The lowest band of an electron near a hard edge in a stepped magnetic field

H = −∂²/∂x² + (−i∂/∂y − A(x))² acts in the continuum half-plane, with ψ = 0 at x = 0. The field B = A′ is 0 for 0 < x < 2 and 1 for x > 2, and A(0) = 0. Enclose E, the bottom of the spectrum.

Bounds are rounded outwards (lower ones down, upper ones up), and the least values of G and the parabolas' minima are rounded down. Gaps come from the printed numbers.

Here A = 0 and x − 2 in turn. For ψ = e^(iky)f(x), the potential for f is (A − k)², with lowest level E(k). The commutator of the two velocities gives H ≥ B ≥ 0. Keeping some kinetic energy, H ≥ −0.5775∂²/∂x² + 0.65B, a potential with steps 0 and 0.65 whose spectrum starts above 0.555.

From above, take f = 4x − x² on 0 < x < 4, and 0 elsewhere.
x | ∫f² | ∫f′² | ∫Af² | ∫A²f²
0 to 2 | 256/15 | 32/3 | 0 | 0
2 to 4 | 256/15 | 32/3 | 32/3 | 1024/105
The best k is ⟨A⟩ ≈ 0.3125, with energy 0.62500 + 0.28571 − 0.09766, so E ≤ 0.814.

At k = 0.3, for any continuous F, expanding ∫(f′ + Ff)² ≥ 0 bounds E(k) by the least of G = F′ − F² + (A − 0.3)².
x | F | G | least
0 to 0.25 | −2 + 4.4x | 0.49 + 17.6x − 19.36x² | 0.490
0.25 to 0.5 | −1.2 + 1.2x | −0.15 + 2.88x − 1.44x² | 0.480
0.5 to 0.75 | −0.98 + 0.76x | −0.1104 + 1.4896x − 0.5776x² | 0.490
0.75 to 1 | −0.83 + 0.56x | −0.0389 + 0.9296x − 0.3136x² | 0.481
1 to 1.25 | −0.75 + 0.48x | 0.0075 + 0.72x − 0.2304x² | 0.497
1.25 to 1.5 | −0.7 + 0.44x | 0.04 + 0.616x − 0.1936x² | 0.507
1.5 to 1.75 | −0.64 + 0.4x | 0.0804 + 0.512x − 0.16x² | 0.486
1.75 to 2 | −0.71 + 0.44x | 0.0259 + 0.6248x − 0.1936x² | 0.501
2 to 2.25 | −1.03 + 0.6x | 4.8291 − 3.364x + 0.64x² | 0.500
2.25 to 2.5 | −1.21 + 0.68x | 4.5059 − 2.9544x + 0.5376x² | 0.479
2.5 to 2.75 | −1.31 + 0.72x | 4.2939 − 2.7136x + 0.4816x² | 0.473
2.75 to 3 | −1.31 + 0.72x | 4.2939 − 2.7136x + 0.4816x² | 0.471
3 to 3.25 | −1.31 + 0.72x | 4.2939 − 2.7136x + 0.4816x² | 0.487
3.25 to 3.5 | −1.05 + 0.64x | 4.8275 − 3.256x + 0.5904x² | 0.481
above 3.5 | −2.31 + x | 0.9539 + 0.02x | 1.023
So E(0.3) ≥ 0.471, against an uncertified estimate of 0.721. That is weaker than the commutator bound.

Outside −2.5 ≤ k ≤ 2.5, |A − k| ≥ 2.5 for 0 ≤ x ≤ 2. Any zero of A − k then has 2.5 magnetic lengths of uniform field on each side. Cut out with Neumann ends, that oscillator starts above 0.98|B|, and the potential is higher everywhere else, so E(k) ≥ 0.98. In between, E(k) − k² is a minimum of functions linear in k, so it's concave and lies above its chords. Fine step potentials bound E(k) at each node:
k | E(k) ≥ | parabola below E back to the last node (rounded) | its minimum
−2.5 | 7.498 | – | –
0.2 | 0.728 | k² − 0.2074k + 0.7295 | 0.718 at 0.10
0.33 | 0.720 | k² − 0.5915k + 0.8063 | 0.718 at 0.30
0.5 | 0.739 | k² − 0.7182k + 0.8481 | 0.719 at 0.36
1 | 0.883 | k² − 1.2120k + 1.0950 | 0.727 at 0.61
1.7 | 0.989 | k² − 2.5486k + 2.4316 | 0.807 at 1.27
2.5 | 0.999 | k² − 4.18750k + 5.21775 | 0.833 at 2.09
The weakest stretch, −2.5 to 0.2, gives E ≥ 0.718.

Finite elements at k = 0.31 give E ≤ 0.720641. Adding nodes where the bound is weakest, with each E(k) bounded to five places:
nodes | weakest k | lower | gap/max abs(B) | seconds
2 | 0.65 | −2.5 | 3.2 | 0.6
4 | 1.71 | 0.37 | 0.35 | 1
7 | 0.10 | 0.7187 | 0.0019 | 2
11 | 0.31 | 0.720589 | 5.2e-5 | 2
With 11 nodes, the parabolas stay above the unrounded upper bound outside [0.29, 0.33], so any minimizing k lies there.

At k = 0.31, ⟨x⟩ ≈ 2.01, ⟨(A − k)²⟩ ≈ 0.204 and E″ ≈ 1.2, and the regions hold 0.5027 and 0.4973 of the state (uncertified). The band dips at least 0.279 below the bulk Landau level 1.